A conformal image of the disc, of degree 7 and with twofold symmetry

The region is the image of |z| < 1 under f = z + z³/6 + z⁵/10 + z⁷/14. Bound the lowest eigenvalue λ of the continuum −∇² with a hard wall.

Bounds are rounded outwards (lower ones down, upper ones up). Gaps and percentages come from the printed bounds.

Here f′ = 1 + z²/2 + z⁴/2 + z⁶/2. As (1 − z²)f′ = 1 − z²/2 − z⁸/2 has a positive real part, f is close-to-convex and so one-to-one (Kaplan). Pulled back to the disc, with z = r exp(iθ), the problem is −∇²ψ = λ|f′|²ψ. The area is π(1 + 1/12 + 1/20 + 1/28) ≤ 1.16905π, so with j = 2.4048255…, Faber–Krahn gives λ ≥ j²/1.16905 ≥ 4.946. The trial state 1 − r² gives λ ≤ 1/(1/6 + 1/240 + 1/840 + 1/2016) ≤ 5.797. The torsion function solves −∇²w₁ = |f′|² term by term:

source | term of w₁ | ∫source×w₁/π
1 | (1 − r²)/4 | 0.13341
r⁴/4 | (1 − r⁶)/144 | 0.00570
r⁸/4 | (1 − r¹⁰)/400 | 0.00231
r¹²/4 | (1 − r¹⁴)/784 | 0.00125
r² × cos 2θ | (r² − r⁴)/12 × cos 2θ | 0.00454
r⁶/2 × cos 2θ | (r² − r⁸)/120 × cos 2θ | 0.00094
r¹⁰/2 × cos 2θ | (r² − r¹²)/280 × cos 2θ | 0.00051
r⁴ × cos 4θ | (r⁴ − r⁶)/20 × cos 4θ | 0.00106
r⁸/2 × cos 4θ | (r⁴ − r¹⁰)/168 × cos 4θ | 0.00029
r⁶ × cos 6θ | (r⁶ − r⁸)/28 × cos 6θ | 1/3136

The last column adds up to m₁ ≤ 0.15033. The disc with the same torsional rigidity πm₁ has a lower level (Kohler-Jobin), so λ ≥ j²/√(8m₁) ≥ 5.2735. Iterate −∇²wₙ₊₁ = |f′|²wₙ exactly, with mₙ = ∫|f′|²wₙ/π and m₀ = area/π. Then wₙ has the energy m₂ₙ₋₁/m₂ₙ, an upper bound, and the variance m₂ₙ₋₂/m₂ₙ − (m₂ₙ₋₁/m₂ₙ)². From below, Payne–Rayner's (∫ψ)² ≥ (4π/λ)∫ψ² gives λ²ⁿ⁺¹ ≥ 4/m₂ₙ, and Temple can use λ₂ ≥ 9.89, twice Faber–Krahn's bound (Krahn–Szegő).

n | m₂ₙ₋₁ | m₂ₙ | variance | Payne–Rayner | Temple | upper | Temple's gap/upper | time so far
1 | 0.150329 | 0.0259831 | 11.519 | 5.3594 | 2.979 | 5.786 | 49% | 3 ms
2 | 0.00465235 | 0.000838841 | 0.22 | 5.4409 | 5.496 | 5.547 | 0.92% | 10 ms
3 | 0.000151499 | 2.73736×10⁻⁵ | 0.0135 | 5.4678 | 5.5314 | 5.5345 | 0.056% | 50 ms

The best mixtures of the first two, three and four iterates put λ in [5.510, 5.537], [5.53323, 5.53357] and [5.533536, 5.533539]. Against the last upper bound, Faber–Krahn is 11% too low, and Kohler-Jobin 4.7%.